A Bose mixture of 3 + 8 particles with masses 1 and 1

In the 3D continuum (ħ = 1), 3 bosons A of mass 1 and 8 bosons B of mass 1 attract through −g/r, with g = 2 for AA, 1 for BB and 1 for AB. Bound the lowest energy E at zero total momentum.

Final and intermediate bounds are rounded outwards (lower ones down, upper ones up). Gaps come from the printed bounds.

1. Sharing the kinetic energy. Give like pairs k = (pᵢ − pⱼ)/2, and unlike ones, with i in A, k = xpᵢ − ypⱼ, where x + y = 1. Each k is conjugate to its pair's separation, so if the kinetic energy is Σ ak², H is a sum of hydrogen atoms, each at least −g²/(4a). Let S and S′ be each species' sum of p², and ±Q its total momentum. Then Σ k² is (3S − Q²)/4 over AA, (8S′ − Q²)/4 over BB, and 8x²S + 3y²S′ + 2xyQ² over AB. Matching the kinetic energy fixes the three a. The best x below comes from a scan.
x = 1/2: (2/11)(3S − Q²)/4 + (2/11)(8S′ − Q²)/4 + (2/11)(2S + 3S′/4 + Q²/2) = S/2 + S′/2,
so E ≥ −(3·2²/(2/11) + 28·1²/(2/11) + 24·1²/(2/11))/4 = −88.
x = 0.46: (15782/70225)(3S − Q²)/4 + (11542/70225)(8S′ − Q²)/4 + (550/2809)(1.6928S + 0.8748S′ + 0.4968Q²) = S/2 + S′/2,
so E ≥ −(3·2²/(15782/70225) + 28·1²/(11542/70225) + 24·1²/(550/2809))/4 ≥ −86.6.

2. Local energy. For ψ > 0, E is at least the least Hψ/ψ (Barta). Take a product of e^(−cr) over pairs, with c = μg and μ the reduced mass. Every 1/r cancels, each pair leaves −c²/(2μ), and each angle leaves −w cos θ, with w the product of the corner's two c over its mass. Maximize each triangle's three angles together. With unit vectors eᵢ along the opposite sides, taken round the triangle, Σ wᵢ cos θᵢ = w₁w₂w₃(Σ 1/wᵢ² − |Σ eᵢ/wᵢ|²)/2. Drop the square, unless one 1/w outweighs the other two: then the maximum is on a line, the two larger w less the smallest. Here c = 1 for AA, 1/2 for BB and 1/2 for AB, and the pairs leave −3 − 28·(1/4) − 24·(1/4) = −16.
One triangle AAA: w = 1, 1, 1 give at most 3·1/2 = 1.5
24 triangles AAB: w = 1/2, 1/2, 1/4 give at most 1/2 + 1/2 − 1/4 = 0.75
84 triangles ABB: w = 1/4, 1/4, 1/4 give at most 3·(1/4)/2 = 0.375
56 triangles BBB: w = 1/4, 1/4, 1/4 give at most 3·(1/4)/2 = 0.375
So E ≥ −16 − 1.5 − 24·0.75 − 84·0.375 − 56·0.375 = −88.

3. Product states. Any state bounds E from above, by −V²/(4T) after the best dilation, where V is its attraction and T its kinetic energy less the centre of mass's. N particles of mass m add N(1/m − 1/11)⟨p²⟩/2 to T. Clouds from e^(−ar) and e^(−br) have ⟨1/r₁₂⟩ = ab(a² + 3ab + b²)/(a + b)³, which is 5a/8 at a = b. For e^(−ar²/2) and e^(−br²/2) it's 2√(ab/(π(a + b))). T is 15/11 of an A's ⟨p²⟩ plus 40/11 of a B's.
With A in e^(−7r) and B in e^(−6r), T = (15/11)·49 + (40/11)·36 = 2175/11 and V = 6·5·7/8 + 28·5·6/8 + 24·7·6·(7² + 3·7·6 + 6²)/13³ ≥ 228.05. So E ≤ −228.05²/(4·(2175/11)) ≤ −65.7.
With A in e^(−7r²/2) and B in e^(−3r²), T = 1.5·((15/11)·7 + (40/11)·6) = 1035/22 and V = (2/√π)(6·√(7/2) + 28·√3 + 24·√(42/13)) ≥ 116.06. So E ≤ −116.06²/(4·(1035/22)) ≤ −71.5.

Result: −86.6 ≤ E ≤ −71.5. Relative to the trial state's total binding, 71.5, the gaps are 23.1% (shared kinetic energy at x = 1/2), 21.1% (shared kinetic energy at x = 0.46) and 23.1% (local energy). Alone, each species' energy is at least −N²(N − 1)mg²/16 (Hall–Post), or −9/2 − 28 in all, so mixing gains at least 39.

Second case. 3 bosons A of mass 1 and 8 bosons B of mass 1 attract through −g/r, with g = 4 for AA, 1 for BB and 2 for AB.

1. Sharing the kinetic energy.
x = 1/2: (2/11)(3S − Q²)/4 + (2/11)(8S′ − Q²)/4 + (2/11)(2S + 3S′/4 + Q²/2) = S/2 + S′/2,
so E ≥ −(3·4²/(2/11) + 28·1²/(2/11) + 24·2²/(2/11))/4 = −236.5.
x = 3/8: (54/169)(3S − Q²)/4 + (58/507)(8S′ − Q²)/4 + (352/1521)(9S/8 + 75S′/64 + 15Q²/32) = S/2 + S′/2,
so E ≥ −(3·4²/(54/169) + 28·1²/(58/507) + 24·2²/(352/1521))/4 ≥ −202.5.

2. Local energy. Here c = 2 for AA, 1/2 for BB and 1 for AB, and the pairs leave −3·4 − 28·(1/4) − 24 = −43.
One triangle AAA: w = 4, 4, 4 give at most 3·4/2 = 6
24 triangles AAB: w = 2, 2, 1 give at most 2 + 2 − 1 = 3
84 triangles ABB: w = 1, 1/2, 1/2 give at most ((1/2)/(1/2) + (1/2)/(1/2) + (1/2)·(1/2))/2 = 1.125
56 triangles BBB: w = 1/4, 1/4, 1/4 give at most 3·(1/4)/2 = 0.375
So E ≥ −43 − 6 − 24·3 − 84·1.125 − 56·0.375 = −236.5.

3. Product states. T is 15/11 of an A's ⟨p²⟩ plus 40/11 of a B's.
With A in e^(−4r) and B in e^(−3r), T = (15/11)·16 + (40/11)·9 = 600/11 and V = 12·5·4/8 + 28·5·3/8 + 48·4·3·(4² + 3·4·3 + 3²)/7³ ≥ 184.93. So E ≤ −184.93²/(4·(600/11)) ≤ −156.7.
With A in e^(−3r²/2) and B in e^(−r²), T = 1.5·((15/11)·3 + (40/11)·2) = 375/22 and V = (2/√π)(12·√(3/2) + 28·√1 + 48·√1.2) ≥ 107.51. So E ≤ −107.51²/(4·(375/22)) ≤ −169.5.

Result: −202.5 ≤ E ≤ −169.5. Relative to the trial state's total binding, 169.5, the gaps are 39.5% (shared kinetic energy at x = 1/2), 19.5% (shared kinetic energy at x = 3/8) and 39.5% (local energy). Alone, each species' energy is at least −N²(N − 1)mg²/16 (Hall–Post), or −18 − 28 in all, so mixing gains at least 123.5.

Third case. 3 bosons A of mass 1 and 8 bosons B of mass 1 attract through −g/r, with g = 2 for AA, 3 for BB and 4 for AB.

1. Sharing the kinetic energy.
x = 1/2: (2/11)(3S − Q²)/4 + (2/11)(8S′ − Q²)/4 + (2/11)(2S + 3S′/4 + Q²/2) = S/2 + S′/2,
so E ≥ −(3·2²/(2/11) + 28·3²/(2/11) + 24·4²/(2/11))/4 = −891.
x = 0.47: (61222/286225)(3S − Q²)/4 + (48382/286225)(8S′ − Q²)/4 + (2200/11449)(1.7672S + 0.8427S′ + 0.4982Q²) = S/2 + S′/2,
so E ≥ −(3·2²/(61222/286225) + 28·3²/(48382/286225) + 24·4²/(2200/11449))/4 ≥ −887.

2. Local energy. Here c = 1 for AA, 3/2 for BB and 2 for AB, and the pairs leave −3 − 28·(9/4) − 24·4 = −162.
One triangle AAA: w = 1, 1, 1 give at most 3·1/2 = 1.5
24 triangles AAB: w = 2, 2, 4 give at most (4·2/2 + 4·2/2 + 2·2/4)/2 = 4.5
84 triangles ABB: w = 4, 3, 3 give at most (4·3/3 + 4·3/3 + 3·3/4)/2 = 5.125
56 triangles BBB: w = 9/4, 9/4, 9/4 give at most 3·(9/4)/2 = 3.375
So E ≥ −162 − 1.5 − 24·4.5 − 84·5.125 − 56·3.375 = −891.

3. Product states. T is 15/11 of an A's ⟨p²⟩ plus 40/11 of a B's.
With A in e^(−r) and B in e^(−r), T = 15/11 + 40/11 = 5 and V = 6·5·1/8 + 84·5·1/8 + 96·5·1/8 = 116.25. So E ≤ −116.25²/(4·5) = −43245/64 ≤ −675.
With A in e^(−r²/2) and B in e^(−r²/2), T = 1.5·(15/11 + 40/11) = 15/2 and V = (2/√π)(6·√(1/2) + 84·√(1/2) + 96·√(1/2)) ≥ 148.40. So E ≤ −148.40²/(4·(15/2)) ≤ −734.

Result: −887 ≤ E ≤ −734. Relative to the trial state's total binding, 734, the gaps are 21.4% (shared kinetic energy at x = 1/2), 20.8% (shared kinetic energy at x = 0.47) and 21.4% (local energy). Alone, each species' energy is at least −N²(N − 1)mg²/16 (Hall–Post), or −9/2 − 252 in all, so mixing gains at least 477.